Raising a 2-RDM bound without knowing the answer: one N=N bond and one N–H σ bond of cis-diazene with its N2–N3–H4 angle at 115°

cis-diazene (H₂N₂, SMILES [H]/N=N\[H], with its heavy atoms numbered from the left), with its N2–N3–H4 angle set to 115°. Bond lengths in Å: N2–N3 1.20; N3–H4 1.04. We keep 6 electrons in 6 localized RHF/cc-pVDZ orbitals, and freeze the other 10. Filled in the mean field: 1 = σ(N2–N3), 2 = σ(N3–H4), 3 = π(N2–N3). Empty: 4 = π*(N2–N3), 5 = σ*(N3–H4), 6 = σ*(N2–N3).

H = Σ h_pq E_pq + ½ Σ (pq|rs)(E_pq E_rs − δ_qr E_ps), where E_pq = a_p†a_q + b_p†b_q, and a and b annihilate up and down electrons. Our bounds are for this finite model, defined by these rounded integrals, with h_pq = h_qp, (pq|rs) = (qp|rs) = (rs|pq) and all others zero. Repulsion integrals under 8 were replaced by their mean field. All energies are in millihartree.
h11 = −4192, h22 = −3409, h33 = −3066, h44 = −2788, h55 = −2362, h66 = −2607, h12 = −219, h15 = −33, h16 = 191, h25 = −480, h26 = 96, h34 = 236, h56 = 50
(11|11) = 898, (11|22) = 489, (11|33) = 611, (11|44) = 605, (11|55) = 466, (11|66) = 791, (22|22) = 771, (22|33) = 438, (22|44) = 459, (22|55) = 673, (22|66) = 493, (33|33) = 537, (33|44) = 548, (33|55) = 412, (33|66) = 584, (44|44) = 589, (44|55) = 434, (44|66) = 610, (55|55) = 649, (55|66) = 474, (66|66) = 766
(12|12) = 20, (13|13) = 72, (14|14) = 26, (15|15) = 19, (16|16) = 180, (23|23) = 21, (24|24) = 26, (25|25) = 169, (26|26) = 24, (34|34) = 171, (35|35) = 12, (36|36) = 32, (45|45) = 17, (46|46) = 43, (56|56) = 24
(11|12) = 14, (11|15) = −12, (11|25) = 130, (11|26) = −38, (22|12) = 27, (22|15) = 29, (22|16) = −104, (22|25) = 56, (22|34) = −129, (33|12) = 11, (33|25) = 96, (33|26) = −20, (44|12) = 8, (44|25) = 112, (44|26) = −16, (44|56) = 8, (55|12) = 13, (55|15) = 19, (55|16) = −99, (55|25) = 25, (55|34) = −115, (66|12) = 8, (66|15) = −13, (66|25) = 136, (66|26) = −26, (66|56) = 10
(12|15) = 16, (12|16) = −13, (12|25) = 13, (12|26) = −17, (12|34) = −9, (12|56) = −16, (13|23) = 14, (13|24) = −17, (13|45) = −9, (13|46) = 50, (14|23) = −8, (14|36) = 29, (15|26) = −14, (15|56) = −18, (16|25) = −53, (16|26) = −8, (16|34) = 134, (16|56) = −13, (23|24) = −23, (23|35) = 12, (23|36) = −8, (23|45) = −16, (23|46) = 9, (24|35) = −14, (24|45) = 18, (24|46) = −12, (25|34) = −52, (25|56) = 12, (26|34) = −12, (26|56) = 20, (34|56) = −13, (35|45) = −13

We want a good lower bound on the energy E of the lowest singlet, and will compare with a trial state only at the end. The variational 2-RDM (two-electron reduced density matrix) lower bound, or bootstrap, is a semidefinite program. Its unknowns are the one- and two-body moments (expectation values), and it minimizes ⟨H⟩ under conditions that the true state meets. The moments that it finds, the minimizer, need not be those of any state. They can be taken real, and averaged over spin rotations and the changes of orbitals' signs that leave H unchanged. We start with the sum rules ⟨N⟩ = 6, ⟨E_pq N⟩ = 6⟨E_pq⟩ and ⟨S²⟩ = 0, and with ⟨O†O⟩ ≥ 0 for every O that removes two electrons (the P condition), adds two (Q) or moves one (G). At each step we try further conditions, going on to larger ones, up to a limit, if none gains much. We shortlist them by their results, and from that list keep the cheapest that gains at least three quarters as much as the best.

For orbital 1, say, α1 = a1†a1, β1 = b1†b1, α1′ = 1 − α1, n1 = E11, m1 = 2 − n1, S1 is its spin, and z1, s1 and d1 project on zero, single and double occupation. Numbers are computed in floating point unless they are called proved. Proved bounds are rounded outwards. Unproved energies and gains can be off by 1 in their last digit, as we round them so that they add up. Working uses the printed numbers, an expectation value given without working uses the unrounded moments, and a 0 may be a small number rounded.

Step 1. P, Q and G give −13295.201. We show a few of the moments, rounded, in units of 10⁻⁴.
moment | meaning | minimizer
n4 | electrons in π*(N2–N3) | 885
m3 | holes in π(N2–N3) | 880
m2 | holes in σ(N3–H4) | 236
m3n4 | holes in π(N2–N3) times electrons in π*(N2–N3) | 1671
m2n5 | holes in σ(N3–H4) times electrons in σ*(N3–H4) | 450
m1n6 | holes in σ(N2–N3) times electrons in σ*(N2–N3) | 249
S1·S6 | spin correlation of σ(N2–N3) and σ*(N2–N3) | −52
S4·S6 | spin correlation of π*(N2–N3) and σ*(N2–N3) | −44
S3·S4 | spin correlation of π(N2–N3) and π*(N2–N3) | −43
E43² | a pair from π(N2–N3) to π*(N2–N3) | −3830
E52² | a pair from σ(N3–H4) to σ*(N3–H4) | −1985
E61E43 | electrons from σ(N2–N3) to σ*(N2–N3) and from π(N2–N3) to π*(N2–N3) | −1673

Erdahl's T1 condition is ⟨O†O + OO†⟩ ≥ 0 for any sum O of products of three annihilators. The three-body terms cancel. T2 is like T1, but for products of a creator followed by two annihilators. The negative eigenvalues of the whole T1 matrix, over spin orbitals, add up to −791 in those units, with most weight on products of the orbitals 245 (11%), 235 (9%), 136 (6%) and 125 (6%). Those of T2 add up to −3833, led by 3†25 (5%), 4†25 (5%), 3†34 (3%) and 5†25 (3%).

To find the numbered tests, we scan thousands of simple inequalities at the minimizer, and pick a few that it breaks, favouring short ones with a large estimated gain.

(1) This tests the amplitude for moving two electrons from σ(N3–H4) and π(N2–N3) to π*(N2–N3) and σ*(N3–H4) with the T1 operators u = a2b4a5, v = a3a4b4 and w = a2b2a3, writing (u,v) for ⟨u†v + vu†⟩.
(u,u) = ⟨α2β4α5 + α2′β4′α5′⟩ = ⟨α2′ − α2′β4 − α2′α5 + β4α5⟩ = 118 − 34 − 115 + 35 = 4
(v,v) = ⟨α3α4β4 + α3′α4′β4′⟩ = ⟨α3′ − α3′α4 − α3′β4 + α4β4⟩ = 440 − 432 − 403 + 394 = −1, which is already impossible
(w,w) = ⟨α2β2α3 + α2′β2′α3′⟩ = ⟨1 − α2′ − β2′ − α3′ + α2′β2′ + α2′α3′ + β2′α3′⟩ = 10000 − 118 − 118 − 440 + 110 + 30 + 39 = 9503
(u,v) = ⟨−a2†a5†a4a3⟩ = 2
(u,w) = ⟨a5†b4†b2a3⟩ = 304
(v,w) = ⟨a4†b4†b2a2⟩ = −265
For O = 18u − 18v − w, (O,O) = 324(4) + 324(−1) + 9503 − 648(2) − 36(304) + 36(−265) = −11305, which is impossible.

(2) This tests the amplitude for moving two electrons from σ(N3–H4) and π*(N2–N3) to π(N2–N3) and σ*(N3–H4) with the T2 operators u = b2†a2a5, v = b2†a3a4 and w = b3†a2a4.
(u,u) = ⟨α2β2′α5 + α2′β2α5′⟩ = ⟨α2′ − α2′β2′ − α2′α5 + β2′α5⟩ = 118 − 110 − 115 + 110 = 3
(v,v) = ⟨β2′α3α4 + β2α3′α4′⟩ = ⟨α3′ − β2′α3′ + β2′α4 − α3′α4⟩ = 440 − 39 + 34 − 432 = 3
(w,w) = ⟨α2β3′α4 + α2′β3α4′⟩ = ⟨α2′ − α2′β3′ − α2′α4 + β3′α4⟩ = 118 − 39 − 29 + 403 = 453
(u,v) = ⟨a2†a5†a4a3⟩ = −2
(u,w) = ⟨−a5†b3†b2a4⟩ = −92
(v,w) = ⟨−a3†b3†b2a2⟩ = −34
For O = 5u + 2v + w, (O,O) = 25(3) + 4(3) + 453 + 20(−2) + 10(−92) + 4(−34) = −556, which is impossible.

T2′ extends T2 by letting each of its two squares add its own single annihilators, on any of the same orbitals, to O. Braces limit O to some orbitals. Three sets in braces give the orbitals for each of O's three factors. Doublet or quartet limits O to that spin. We can ask that a few orbitals have a positive reduced density matrix, with only the electron numbers and spins that the other orbitals can complete. Its higher moments are new unknowns, shared with any other condition on those orbitals.
A condition's cost is its number of Lagrange multipliers: one for an equation or inequality, and r(r + 1)/2 for each spin block with r rows, which makes 2034 for P, Q and G. Its least eigenvalue is that of its matrix at the current minimizer, in the moments' units, with a row for each distinct product of operators. Its gain is the rise in the bound when we add it and solve again. A density matrix has a row for each allowed state. Higher moments are chosen to make the least eigenvalue as large as possible, even where kept conditions share them.
To search for good orbitals for a type of condition, we estimate the gains of many choices, solve with up to three of the most promising, and list the best. Other candidates may just take the orbitals of a numbered test. In all we solve with 15 conditions, and list 8.
condition | cost | least eigenvalue | gain
(1) alone | 1 | – | 0.402
(2) alone | 1 | – | 0.955
(2) with any coefficients | 6 | −18 | 0.959
quartet T2 on {1,4,6} | 45 | −8.1 | 0.296
density matrix of {2,4,5} | 105 | −1.3 | 0.369
T1 on {2,3}{2,4}{3,4,5} | 130 | −26 | 1.196
T2 on {2,3}†{2,3}{4,5} | 172 | −24 | 0.997
T2′ on {3,4,6}†{2,5}{2,5} | 259 | −26 | 0.653
We keep (2) alone, and the bound rises to −13294.246.

Step 2. From here on we mostly pick moments that have changed a lot, or that a test below depends on.
moment | meaning | last minimizer | minimizer
n5 | electrons in σ*(N3–H4) | 232 | 216
z2 | σ(N3–H4) empty | 110 | 94
z3 | π(N2–N3) empty | 396 | 381
m3n5 | holes in π(N2–N3) times electrons in σ*(N3–H4) | 128 | 57
E53² | a pair from π(N2–N3) to σ*(N3–H4) | 431 | 21

The negative eigenvalues of T1 add up to −665, led by 136 (10%), 245 (9%), 125 (8%) and 346 (7%). Those of T2 add up to −3027, led by 4†16 (4%), 5†25 (3%), 1†34 (3%) and 3†25 (3%).

(3) This tests the amplitude for moving a pair from σ(N2–N3) to σ(N3–H4) with the T1 operators u = a2b2a5, v = a1b1a5 and w = a3b3a5.
(u,u) = ⟨α2β2α5 + α2′β2′α5′⟩ = ⟨α5 + α2′β2′ − α2′α5 − β2′α5⟩ = 108 + 94 − 106 − 100 = −4, which is already impossible
(v,v) = ⟨α1β1α5 + α1′β1′α5′⟩ = ⟨α5 + α1′β1′ − α1′α5 − β1′α5⟩ = 108 + 39 − 20 − 27 = 100
(w,w) = ⟨α3β3α5 + α3′β3′α5′⟩ = ⟨α5 + α3′β3′ − α3′α5 − β3′α5⟩ = 108 + 381 − 13 − 16 = 460
(u,v) = ⟨a2†b2†b1a1⟩ = 19
(u,w) = ⟨a3†b3†b2a2⟩ = 32
(v,w) = ⟨a3†b3†b1a1⟩ = 16
For O = 15u − 2v − w, (O,O) = 225(−4) + 4(100) + 460 − 60(19) − 30(32) + 4(16) = −2076, which is impossible.

(4) The spin of π*(N2–N3) can couple to σ*(N3–H4) only while that holds one electron, and S4·S5 is −¾ in a singlet and ¼ in a triplet. So S4·S5 ≥ −¾ s5.
⟨¾ s5 + S4·S5⟩ = ¾(21) + (−26) = −10.25, which is impossible.

(5) X = n4 − m3, the electrons in π(N2–N3) and π*(N2–N3) less 2, takes integer values, so X² ≥ X.
⟨X⟩ = ⟨n4 − m3⟩ = 887 − 867 = 20
⟨X²⟩ = ⟨m3 + n4 + 2 z3 + 2 d4 − 2 m3n4⟩ = 867 + 887 + 2(381) + 2(383) − 2(1639) = 4
⟨½X(X − 1)⟩ = ½(4) − ½(20) = −8, which is impossible.

We solve with 20 conditions, and list 10.
condition | cost | least eigenvalue | gain
(5) alone | 1 | – | 0.029
(3) with any coefficients | 6 | −8.6 | 0.231
density matrix of {3,4} | 15 | −1.1 | 0.029
(4) for every choice of orbitals | 30 | – | 0.035
quartet T2 on {1,4,6} | 45 | −11 | 0.172
T2′ on {4,5} | 81 | −6.8 | 0.035
T1 on {2,3}{2,4}{3,4,5} | 130 | −9.8 | 0.259
T2′ on {2,5,6}†{5}{1,2,5,6} | 480 | −23 | 0.420
T2 on {2,5}†{1,2,5}{2,5,6} | 484 | −21 | 0.509
T1 on {1,5}{1,2,3,5}{2,3,5,6} | 510 | −18 | 0.938
We keep T1 on {1,5}{1,2,3,5}{2,3,5,6}, and the bound rises to −13293.308.

Step 3.
moment | meaning | last minimizer | minimizer
m1 | holes in σ(N2–N3) | 173 | 167
z1 | σ(N2–N3) empty | 39 | 40
m1n5 | holes in σ(N2–N3) times electrons in σ*(N3–H4) | 94 | 34
n5n6 | electrons in σ*(N3–H4) times electrons in σ*(N2–N3) | 90 | 30
E43² | a pair from π(N2–N3) to π*(N2–N3) | −3781 | −3792

The negative eigenvalues of T1 add up to −367, led by 235 (11%), 245 (10%), 146 (8%) and 346 (6%). Those of T2 add up to −1706, led by 4†34 (5%), 4†25 (5%), 3†25 (4%) and 3†34 (4%).

(6) W = 3 S1·S6 − 5 S1·S4 vanishes unless σ(N2–N3) has an unpaired electron. If only orbital 6 has one too, W ≥ −9/4, and if only 4 has, W ≥ −5/4. If both have, W is −½ in the quartet and −3 or 4 in the doublets. So W ≥ −3 s1.
⟨3 s1 + 3 S1·S6 − 5 S1·S4⟩ = 3(87) + 3(−52) − 5(26) = −25, which is impossible.

We solve with 22 conditions, and list 11.
condition | cost | least eigenvalue | gain
(6) alone | 1 | – | 0.024
T2′ on {1,4} | 81 | −9.5 | 0.034
(6) for every choice of orbitals | 120 | – | 0.024
T2 on {3,4,6}†{1}{1,2,4,6} | 276 | −5.3 | 0.081
T2′ on {3,4,6}†{1}{1,4,6} | 297 | −5.9 | 0.056
quartet T2 on {2,3,4,5} | 300 | −16 | 0.278
T2 on {2,5}†{1,2,5}{2,5,6} | 484 | −3.1 | 0.039
density matrix of {1,3,4,6} | 860 | −0.32 | 0.410
T1 on {1,2,3,4,6} | 875 | −15 | 0.742
quartet T2 on {1,2,3,4,5,6}†{1,3,4,5}{2,3,4,5} | 1830 | −19 | 1.077
T2 on {1,2,4,5}†{2,3,4}{3,4,5} | 1896 | −23 | 0.352
The last addition has cut the gain of T2 on {2,5}†{1,2,5}{2,5,6} from 0.509 to 0.039. We keep quartet T2 on {1,2,3,4,5,6}†{1,3,4,5}{2,3,4,5}, and the bound rises to −13292.231.

Step 4.
moment | meaning | last minimizer | minimizer
d6 | σ*(N2–N3) doubly occupied | 42 | 39
m1 | holes in σ(N2–N3) | 167 | 162
m2n4 | holes in σ(N3–H4) times electrons in π*(N2–N3) | 101 | 51
n4n5 | electrons in π*(N2–N3) times electrons in σ*(N3–H4) | 79 | 35
E41² | a pair from σ(N2–N3) to π*(N2–N3) | −88 | −169

The negative eigenvalues of T1 add up to −126, led by 146 (11%), 136 (10%), 245 (7%) and 166 (6%). Those of T2 add up to −556, led by 4†34 (7%), 4†36 (6%), 3†14 (5%) and 4†16 (5%).

(7) This tests the amplitude for moving two electrons from π(N2–N3) and π*(N2–N3) to σ(N2–N3) and σ*(N2–N3) with the T1 operators u = a1a6b6, v = a3b4a6 and w = a1a5b5.
(u,u) = ⟨α1α6β6 + α1′α6′β6′⟩ = ⟨α1′ − α1′α6 − α1′β6 + α6β6⟩ = 1
(v,v) = ⟨α3β4α6 + α3′β4′α6′⟩ = ⟨α3′ − α3′β4 − α3′α6 + β4α6⟩ = 61
(w,w) = ⟨α1α5β5 + α1′α5′β5′⟩ = ⟨α1′ − α1′α5 − α1′β5 + α5β5⟩ = 157
(u,v) = ⟨−a1†b6†b4a3⟩ = 16
(u,w) = ⟨a6†b6†b5a5⟩ = 15
(v,w) = 0
For O = 12u − 3v − w, (O,O) = 144(1) + 9(61) + 157 − 72(16) − 24(15) + 6(0) = −662, which is impossible.

(8) This tests the amplitude for moving two electrons from σ(N2–N3) and π*(N2–N3) to π(N2–N3) and σ*(N2–N3) with the T2 operators u = b3†a1a6, v = b1†a1a4, w = b1†a3a6 and x = b3†a3a4.
(u,u) = ⟨α1β3′α6 + α1′β3α6′⟩ = ⟨α1′ − α1′β3′ − α1′α6 + β3′α6⟩ = 81 − 36 − 76 + 35 = 4
(v,v) = ⟨α1β1′α4 + α1′β1α4′⟩ = ⟨α1′ − α1′β1′ − α1′α4 + β1′α4⟩ = 81 − 37 − 20 + 32 = 56
(w,w) = ⟨β1′α3α6 + β1α3′α6′⟩ = ⟨α3′ − β1′α3′ + β1′α6 − α3′α6⟩ = 423 − 36 + 42 − 21 = 408
(x,x) = ⟨α3β3′α4 + α3′β3α4′⟩ = ⟨α3′ − α3′β3′ − α3′α4 + β3′α4⟩ = 423 − 372 − 411 + 378 = 18
(u,v) = ⟨−a6†b1†b3a4⟩ = 16
(u,w) = ⟨−a3†b3†b1a1⟩ = −24
(u,x) = ⟨a1†a6†a4a3⟩ = −6
(v,w) = ⟨a3†a6†a4a1⟩ = −136
(v,x) = ⟨−a1†b3†b1a3⟩ = −22
(w,x) = ⟨−a6†b3†b1a4⟩ = 58
For O = 8u − 4v − w + x, (O,O) = 64(4) + 16(56) + 408 + 18 − 64(16) − 16(−24) + 16(−6) + 8(−136) − 8(−22) − 2(58) = −186, which is impossible.

We solve with 9 conditions, and list 5.
condition | cost | least eigenvalue | gain
(7) alone | 1 | – | 0.211
(7) with any coefficients | 6 | −3.9 | 0.218
density matrix of {1,3,4,6} | 860 | −0.27 | 0.448
T1 on {1,2,3,4,6} | 875 | −8.5 | 0.617
quartet T2 on {1,2,3,4,6} | 1275 | −5.8 | 0.341
We keep T1 on {1,2,3,4,6}, and the bound rises to −13291.614.

Step 5. The unit is now 10⁻⁵.
moment | meaning | last minimizer | minimizer
m2 | holes in σ(N3–H4) | 2185 | 2169
m3 | holes in π(N2–N3) | 8453 | 8217
m3n4 | holes in π(N2–N3) times electrons in π*(N2–N3) | 15788 | 15241
n4n6 | electrons in π*(N2–N3) times electrons in σ*(N2–N3) | 1083 | 957
E61E43 | electrons from σ(N2–N3) to σ*(N2–N3) and from π(N2–N3) to π*(N2–N3) | −16368 | −16758

The negative eigenvalues of T1 add up to −712, led by 245 (13%), 136 (10%), 125 (9%) and 146 (9%). Those of T2 add up to −3157, led by 4†34 (8%), 3†34 (5%), 2†25 (4%) and 5†25 (4%).

(9) This tests the amplitude for moving two electrons from σ(N3–H4) and σ*(N3–H4) to σ(N2–N3) and σ*(N2–N3) with the T1 operators u = a2a4a5, v = a1a4a6 and w = a3a5a6.
(u,u) = ⟨α2α4α5 + α2′α4′α5′⟩ = ⟨α2′ − α2′α4 − α2′α5 + α4α5⟩ = 13
(v,v) = ⟨α1α4α6 + α1′α4′α6′⟩ = ⟨α1′ − α1′α4 − α1′α6 + α4α6⟩ = 24
(w,w) = ⟨α3α5α6 + α3′α5′α6′⟩ = ⟨α3′ − α3′α5 − α3′α6 + α5α6⟩ = 3889
(u,v) = ⟨a1†a6†a5a2⟩ = 18
(u,w) = ⟨−a3†a6†a4a2⟩ = −172
(v,w) = ⟨a3†a5†a4a1⟩ = 18
For O = 20u − 12v + w, (O,O) = 400(13) + 144(24) + 3889 − 480(18) + 40(−172) − 24(18) = −3407, which is impossible.

We solve with 10 conditions, and list 7.
condition | cost | least eigenvalue | gain
(9) alone | 1 | – | 0.010
T2 on {1,2,5,6}†{1,2,5}{1,2,5} | 744 | −19 | 0.021
density matrix of {1,2,5,6} | 860 | −1.7 | 0.305
all of T1 | 2695 | −47 | 0.364
quartet T2 | 4095 | −33 | 0.251
T2′ on {2,3,4,5,6}†{2,3,5}{2,3,4,5} | 4120 | −22 | 0.004
T2′ on {1,2,4,5,6} | 10455 | −58 | 0.244
We keep the density matrix of {1,2,5,6}, and the bound rises to −13291.309.

We stop here, as the conditions' gains have become small next to their total so far.

How much is still missing? The bound has risen by 3.892, while the sum of T2's negative eigenvalues, in units of 10⁻⁴, has gone from −3833 to −204. But that sum can't see what T2 itself misses, so a small one doesn't mean a small gap. To know, we need an upper bound.
A configuration lists the number of electrons in each orbital. The upper bound comes from a trial state, here the lowest singlet eigenvector, at −13290.201. Its main configurations, with their weights rounded down, are 222000 94.2%, 220200 3.4%, 121101 0.81%, 202020 0.80%, 022002 0.27%, 211110 0.21%. So the gap was 5.000 and is now 1.108, with 78% of it closed.

These five additions cost 4076. Leaving out each addition in turn would lose 0.000, 0.000, 0.612, 0.553 and 0.305. So T1 on {1,5}{1,2,3,5}{2,3,5,6}, for one, could now be dropped. For comparison, P, Q and G would leave 1.196 with all of T1 at a cost of 2695, or 0.146 with all of T2′ at a cost of 30201.

For the conditions that we kept, the Lagrange multipliers write H as a constant plus terms with nonnegative expectation values (a sum-of-squares certificate, too long to print). Rounding them and the trial state, checking in exact arithmetic and rounding the result outwards proves −13291.310 ≤ E ≤ −13290.201.
Evaluating the certificate in the trial state shows where the remaining gap is, rounded so as to add up: 0.067 in P, 0.106 in Q, 0.598 in G, 0.172 in quartet T2 on {1,2,3,4,5,6}†{1,3,4,5}{2,3,4,5}, 0.120 in T1 on {1,2,3,4,6} and 0.045 in the density matrix of {1,2,5,6}. The other conditions have under 0.001 each.